Charge transfer with three strictly correlated electrons on 6 sites of a diamond lattice

A finite lattice model has three electrons, at most two per site. With coordinates in units of 1/√3, the sites are A (0,0,0), B (1,1,1), C (2,0,2), D (4,2,2), E (3,1,3), F (4,4,4). The Coulomb pair energy 100/r is rounded to w = 100, 61, 52, 40, 35, 33, 25 at squared distances r² = 1, 8/3, 11/3, 19/3, 8, 9, 16. A pair on one site has w = 200. For 0 ≤ x ≤ 1 the mean occupations are ρ = A 1.2 − x, B 0.7, C 0.4, D x, E 0.3, F 0.4. A plan is a mixture of configurations (lists of occupied sites) with these means, and V(x) is the least mean repulsion of any plan.

The pair energies are
    A   B   C   D   E   F
A 200 100  61  35  40  25
B     200 100  52  61  33
C         200  61 100  35
D             200 100  61
E                 200  52
F                     200

Lower bounds. For a potential u on the sites, let c be the least of repulsion minus summed u over the 50 configurations. Averaging over a plan gives V(x) ≥ c + Σ u_i ρ_i(x), a line of slope u_D − u_A. Each u below is optimal at the stated x, and a configuration that attains c is in brackets.
1. At x = 0, u = (201, 140, 103, 29, 43, 0) has c = 322 − 505 = −183 (AAC) and Σuρ = 393.3 − 172x, so V ≥ 210.3 − 172x.
2. At x = 1, u = (0, 56, 67, 67, 67, 0) has c = 157 − 134 = 23 (ACD) and Σuρ = 86.1 + 67x, so V ≥ 109.1 + 67x.
3. Lines 1 and 2 cross at x ≈ 0.42, where u = (55, 102, 72, 36, 50, 0) has c = 187 − 193 = −6 (ABD) and Σuρ = 181.2 − 19x, so V ≥ 175.2 − 19x.
4. Lines 1 and 3 cross at x ≈ 0.23, where u = (93, 140, 103, 29, 43, 0) has c = 261 − 336 = −75 (ABC) and Σuρ = 263.7 − 64x, so V ≥ 188.7 − 64x.
5. Lines 2 and 3 cross at x ≈ 0.77, where u = (41, 97, 67, 67, 67, 0) has c = 187 − 205 = −18 (ABD) and Σuρ = 164 + 26x, so V ≥ 146 + 26x.
6. Lines 3 and 5 cross at x ≈ 0.65, where u = (41, 97, 67, 45, 45, 0) has c = 187 − 183 = 4 (ABD) and Σuρ = 157.4 + 4x, so V ≥ 161.4 + 4x.

Upper bounds. At both ends, and wherever the highest line changes, a plan attains it:
x = 0: 0.3 ABE + 0.3 ABF + 0.2 AAC + 0.1 ABC + 0.1 ACF costs 0.3·201 + 0.3·158 + 0.2·322 + 0.1·261 + 0.1·121 = 210.3.
Lines 1 and 4, x = 21.6/108 = 0.2: 0.3 ABE + 0.3 ACF + 0.2 ABD + 0.1 ABC + 0.1 ABF costs 0.3·201 + 0.3·121 + 0.2·187 + 0.1·261 + 0.1·158 = 175.9.
Lines 4 and 3, x = 13.5/45 = 0.3: 0.3 ABD + 0.3 ABE + 0.3 ACF + 0.1 BCF costs 0.3·187 + 0.3·201 + 0.3·121 + 0.1·168 = 169.5.
Lines 3 and 6, x = 13.8/23 = 0.6: 0.3 ABD + 0.3 ACD + 0.3 BEF + 0.1 BCF costs 0.3·187 + 0.3·157 + 0.3·146 + 0.1·168 = 163.8.
Lines 6 and 5, x = 15.4/22 = 0.7: 0.3 ACD + 0.3 BEF + 0.2 ABD + 0.1 BCD + 0.1 BDF costs 0.3·157 + 0.3·146 + 0.2·187 + 0.1·213 + 0.1·146 = 164.2.
Lines 5 and 2, x = 36.9/41 = 0.9: 0.3 ACD + 0.3 BDF + 0.2 BDE + 0.1 BCD + 0.1 BEF costs 0.3·157 + 0.3·146 + 0.2·213 + 0.1·213 + 0.1·146 = 169.4.
x = 1: 0.3 BDE + 0.3 BDF + 0.2 ACD + 0.1 BCD + 0.1 CDF costs 0.3·213 + 0.3·146 + 0.2·157 + 0.1·213 + 0.1·157 = 176.1.
Mixing neighbouring plans attains it in between, so V is exact throughout. Its greatest sag below its end-to-end chord is 30.54, and relative to that the largest gap was 97% with 2 lines, 18% with 3 or 4 and 3.7% with 5.

At a kink two potentials are optimal, so their difference stops a combination of counts n from fluctuating:
x | slope | in every optimal plan
0.2 | −172 → −64 | n(A) = 1
0.3 | −64 → −19 | 45n(DE) + 38n(F) + 7n(C) = 45, and also n(ABC) = 2
0.6 | −19 → 4 | 14n(D) + 5n(F) − 9n(A) = 5, and also n(AF) = 1
0.7 | 4 → 26 | n(DE) = 1
0.9 | 26 → 67 | n(AB) = 1
For any bias b between −172 and −64, V(x) − bx is least at x = 0.2.